Is there a gap in a qubit chain with the moves 0011 ↔ 0110, 0111 ↔ 1011 and 1101 ↔ 1110?

Each site of an infinite chain has the states |0⟩, |1⟩, and H = Σhᵢ, where hᵢ acts on 4 consecutive sites as P₁ + P₂ + P₃ + P₄, with orthogonal projectors on
P₁: |0011⟩ − 2|0110⟩
P₂: 2|0111⟩ + |1011⟩
P₃: 2|1101⟩ − 3|1110⟩
P₄: |0010⟩
Bound Δ, the infimum of the positive spectrum over all finite defects and domain walls between zero-energy states.

Lower bounds on the levels εₘ are rounded down.

The moves conserve the count N(1). Up to period 3, the repeating patterns on which no term acts are 0, 1 and 01.

Upper bounds. H maps a finite defect in such patterns only to other shapes and positions of it, and any positive level among these is at least Δ (z is the Bloch phase per step, tried at ±1). A search of hundreds of defects for low levels gave these examples:
- …111 0 111… only hops, in steps of 1. On it 65H = 130 − 4z − 4z⁻¹. At z = 1 this is 122/65.
- …000 1 000… cannot move. On it H = 1.
- …000 11 000… only hops, in steps of 1. On it 5H = 5 − 2z − 2z⁻¹. At z = 1 this is 1/5.

On 5 sites, h₁+h₂ splits the strings on which it acts into connected classes:
00010 (and 3 more with this spectrum): 1
00011 00110 01100: [[1,−2,0], [−2,5,−2], [0,−2,4]]/5, eigenvalues 0, 3/5, 7/5
00111 01011 01101 01110 10011 10110: [[65,26,−26,0,0,0], [26,13,0,0,0,0], [−26,0,72,−30,0,0], [0,0,−30,97,0,26], [0,0,0,0,13,−26], [0,0,0,26,−26,65]]/65, characteristic polynomial x(5x − 3)(x − 1)(5x − 7)(25x² − 50x + 1), eigenvalues 0, (5 − 2√6)/5, 3/5, 1, 7/5, …
01111 10111 11011 11101 11110: [[52,26,0,0,0], [26,65,26,0,0], [0,26,33,−30,0], [0,0,−30,65,−30], [0,0,0,−30,45]]/65, characteristic polynomial x(4225x⁴ − 16900x³ + 23514x² − 13228x + 2533), eigenvalues 0, 0.424, 0.680, 1.32, 1.58
11010 11100: [[4,−6], [−6,9]]/13, eigenvalues 0, 1

On 7 sites, h₁+h₂+h₃+h₄ has these classes:
0000010 (and 22 more with this spectrum): 1
0000011 0000110 0001100 0011000 0110000: [[1,−2,0,0,0], [−2,5,−2,0,0], [0,−2,5,−2,0], [0,0,−2,5,−2], [0,0,0,−2,4]]/5, characteristic polynomial x(25x² − 40x + 11)(25x² − 60x + 31), eigenvalues 0, (4 − √5)/5, (6 − √5)/5, (4 + √5)/5, (6 + √5)/5
the 20 strings connected to 0000111: eigenvalues 0.000754, 0.00345, 0.318, 0.406, …
the 29 strings connected to 0001111: eigenvalues 0.00327, 0.00805, 0.0144, 0.256, …
0010010: 2
the 21 strings connected to 0011111: eigenvalues 0.0317, 0.242, 0.289, 0.314, …
0111111 1011111 1101111 1110111 1111011 1111101 1111110: [[52,26,0,0,0,0,0], [26,65,26,0,0,0,0], [0,26,85,−4,0,0,0], [0,0,−4,130,−4,0,0], [0,0,0,−4,78,−30,0], [0,0,0,0,−30,65,−30], [0,0,0,0,0,−30,45]]/65, eigenvalues 0.268, 0.410, 0.952, 1.04, …
1101000 1110000 (and 1 more with this spectrum): [[4,−6], [−6,9]]/13, eigenvalues 0, 1
1101010 1110010: [[4,−6], [−6,22]]/13, characteristic polynomial 13x² − 26x + 4, eigenvalues (13 − 3√13)/13, (13 + 3√13)/13

Lower bounds. Let εₘ be the least nonzero level of m consecutive terms with open ends. Terms more than 3 apart commute, so their products are ≥ 0, and ‖h‖ ≤ 1. Squaring the block and adding its translates, as Knabe did, then gives Δ ≥ (mεₘ − 3²)/(m − 3), which no length below makes positive. A semidefinite program also looks for a γ for which H² − γH splits into positive m-term pieces and positive distant products, so Δ ≥ γ.
m | largest matrix | εₘ ≥ | in the class of | unknowns in the program | γ | seconds
4 | 29 | 0.000754 | 0000111 | 209 | fails (≈ −0.058) | 0.1
5 | 56 | 0.000187 | 00000111 | 943 | fails (≈ −0.0011) | 0.6
6 | 118 | 0.00004 | 000000111 | 4060 | none | 14
7 | 230 | 0.00001 | 0000000111 | – | not run | 0.1

So Δ ≤ 1/5, and none of these lower bounds is positive.